What does it cost to align the spins of Po⁶⁴⁺?

Po⁶⁴⁺ (calcium-like polonium) has 20 electrons and a fixed nucleus, with H = Σᵢ(−½∇ᵢ² − 84/rᵢ) + W (continuum, nonrelativistic, atomic units), where W sums 1/rᵢⱼ over 190 pairs. Bound the lowest energy E(S) at total spin S = 0, 2, 3, 4, 5, 6, 8, 9 and 10, and compare it with the ground state's, E₀.

Bounds, including those on the percentage cost of full polarization, are rounded outwards (lower ones down, upper ones up). Gaps and percentages come from the printed numbers.

The Hartree–Fock determinant [Ar] 3d² ³F gives E₀ ≤ −16318. A multiplet of spin S or more has a component with 10 + S electrons up and 10 − S down, which fill levels separately. Without W, shell n holds n² of each at −3528/n²:

S | up, by shell | down, by shell | Σ 1/(2n²) | E(S) ≥
0 | 1 + 4 + 5 | 1 + 4 + 5 | 23/9 | −18032
2 | 1 + 4 + 7 | 1 + 4 + 3 | 23/9 | −18032
3 | 1 + 4 + 8 | 1 + 4 + 2 | 23/9 | −18032
4 | 1 + 4 + 9 | 1 + 4 + 1 | 23/9 | −18032
5 | 1 + 4 + 9 + 1 | 1 + 4 | 81/32 | −17861
6 | 1 + 4 + 9 + 2 | 1 + 3 | 39/16 | −17199
8 | 1 + 4 + 9 + 4 | 1 + 1 | 9/4 | −15876
9 | 1 + 4 + 9 + 5 | 1 | 69/32 | −15215
10 | 1 + 4 + 9 + 6 | 0 | 27/16 | −11907

This already excludes S ≥ 8 for the ground state. Smearing the 20 electrons to Gaussians of width s lowers their repulsion, and their difference from a screening charge (charges q shaped like exp(−r²/a²)) has a positive Coulomb energy. Dropping that square gives Onsager's inequality W ≥ Σᵢu(rᵢ) − D, with u(r) = maxₛ[Σq erf(r/√(a² + s²))/r − 1/(√(2π)s)] and D = ΣΣqq′/√(π(a² + a′²)). That leaves independent electrons, whose lowest levels we add up. In −½∇² − 84/r + u with no condition on the spin, (q, a) = (1.8, 0.018), (6.7, 0.052), (11.4, 0.15) gives D ≤ 1705.29 and, per electron, the lower bounds 1s² −3263.52, 2s² −702.61, 2p⁶ −687.42, 3s² −280.76, 3p⁶ −274.36, 3d² −263.51, so E₀ ≥ −14791.48 − 1705.29 ≥ −16497.

Refitting the screening for each S, and taking a determinant of that spin, brackets each excitation energy:

S | determinant | E(S) ≤ | E(S) ≥ | E(S) − E₀
0 | [Ar] 3d² | −16318 | −16497 | 0 to 179
2 | [Ne] 3s² 3p⁵ 3d³ | −16308 | −16486 | 0 to 189
3 | [Ne] 3s² 3p⁴ 3d⁴ | −16298 | −16475 | 0 to 199
4 | [Ne] 3s² 3p³ 3d⁵ | −16289 | −16464 | 0 to 208
5 | [Ne] 3s 3p³ 3d⁵ 4s | −16163 | −16333 | 0 to 334
6 | 1s² 2s² 2p⁵ 3s 3p³ 3d⁵ 4s 4p | −15632 | −15789 | 529 to 865
8 | 1s² 2s² 2p³ 3s 3p³ 3d⁵ 4s 4p³ | −14548 | −14679 | 1639 to 1949
9 | 1s² 2s 2p³ 3s 3p³ 3d⁵ 4s 4p³ 4d | −13981 | −14097 | 2221 to 2516
10 | 1s 2s 2p³ 3s 3p³ 3d⁵ 4s 4p³ 4d² | −10827 | −10913 | 5405 to 5670

Here are the certificates for four of these rows. For S = 5, (q, a) = (1.6, 0.017), (5.6, 0.049), (8.5, 0.11), (4.3, 0.22) and D ≤ 1713.21 (the unrounded sum of self-energies near 60.1, 255, 262, 33.5 and cross terms near 195, 138, 35.2, 446, 121, 168). For S = 6, (q, a) = (1.6, 0.017), (5.3, 0.049), (9, 0.12), (4, 0.25) and D ≤ 1586.61 (the unrounded sum of self-energies near 60.1, 229, 269, 25.5 and cross terms near 184, 134, 28.8, 415, 93.9, 146). For S = 9, (q, a) = (1.6, 0.018), (3.1, 0.046), (8.4, 0.12), (6.8, 0.27) and D ≤ 1260.26 (the unrounded sum of self-energies near 56.7, 83.3, 235, 68.3 and cross terms near 113, 125, 45.4, 229, 86.8, 218). For S = 10, (q, a) = (1.1, 0.024), (3.1, 0.054), (7.9, 0.12), (7.9, 0.27) and D ≤ 1120.93 (the unrounded sum of self-energies near 20.1, 71.0, 207, 92.2 and cross terms near 65.1, 80.1, 36.2, 210, 100, 238). Lower bounds on the filled levels:

subshell | S = 5 | S = 6 | S = 9 | S = 10
1s | 1↑ 1↓ −3263.65 | 1↑ 1↓ −3276.16 | 1↑ 1↓ −3315.60 | 1↑ −3348.63
2s | 1↑ 1↓ −701.61 | 1↑ 1↓ −709.50 | 1↑ −732.16 | 1↑ −742.46
2p | 3↑ 3↓ −686.48 | 3↑ 2↓ −695.37 | 3↑ −721.22 | 3↑ −734.05
3s | 1↑ −280.86 | 1↑ −284.02 | 1↑ −292.81 | 1↑ −296.00
3p | 3↑ −274.40 | 3↑ −277.90 | 3↑ −287.75 | 3↑ −291.52
3d | 5↑ −263.20 | 5↑ −267.38 | 5↑ −279.06 | 5↑ −282.90
4s | 1↑ −149.76 | 1↑ −151.09 | 1↑ −154.39 | 1↑ −155.43
4p | empty | 1↑ −148.29 | 3↑ −151.93 | 3↑ −153.15
4d | empty | empty | 1↑ −147.78 | 2↑ −148.96

So E(5) ≥ −14619.22 − 1713.21 ≥ −16333, E(6) ≥ −14202.17 − 1586.61 ≥ −15789, E(9) ≥ −12836.34 − 1260.26 ≥ −14097 and E(10) ≥ −9791.10 − 1120.93 ≥ −10913. As −15789 > −16318, every ground state of Po⁶⁴⁺ has S ≤ 5. S = 5 is not excluded: its determinant is 155 above the best one, but its gap is 170. Between neighbouring rows the bounds prove E(5) < E(6), E(6) < E(8), E(8) < E(9) and E(9) < E(10).

Each gap, split by evaluating the steps in the determinant, against its exchange energy X (uncertified):

S | gap | smearing loss | dropped square | the rest | X | gap/X
0 | 179 | 82 | 96 | 1 | 198 | 0.90
2 | 178 | 81 | 96 | 1 | 200 | 0.89
3 | 177 | 79 | 96 | 2 | 202 | 0.88
4 | 175 | 78 | 95 | 2 | 205 | 0.85
5 | 170 | 75 | 93 | 2 | 204 | 0.83
6 | 157 | 70 | 86 | 1 | 195 | 0.81
8 | 131 | 57 | 72 | 2 | 181 | 0.72
9 | 116 | 50 | 65 | 1 | 178 | 0.65
10 | 86 | 32 | 52 | 2 | 158 | 0.54

From S = 0 to 10 the antiparallel pairs, which no Fermi hole keeps apart, go from 100 to 0, and the smearing loss from 41% to 20% of X. Full polarization costs between 33.1% and 34.4% of the total binding energy.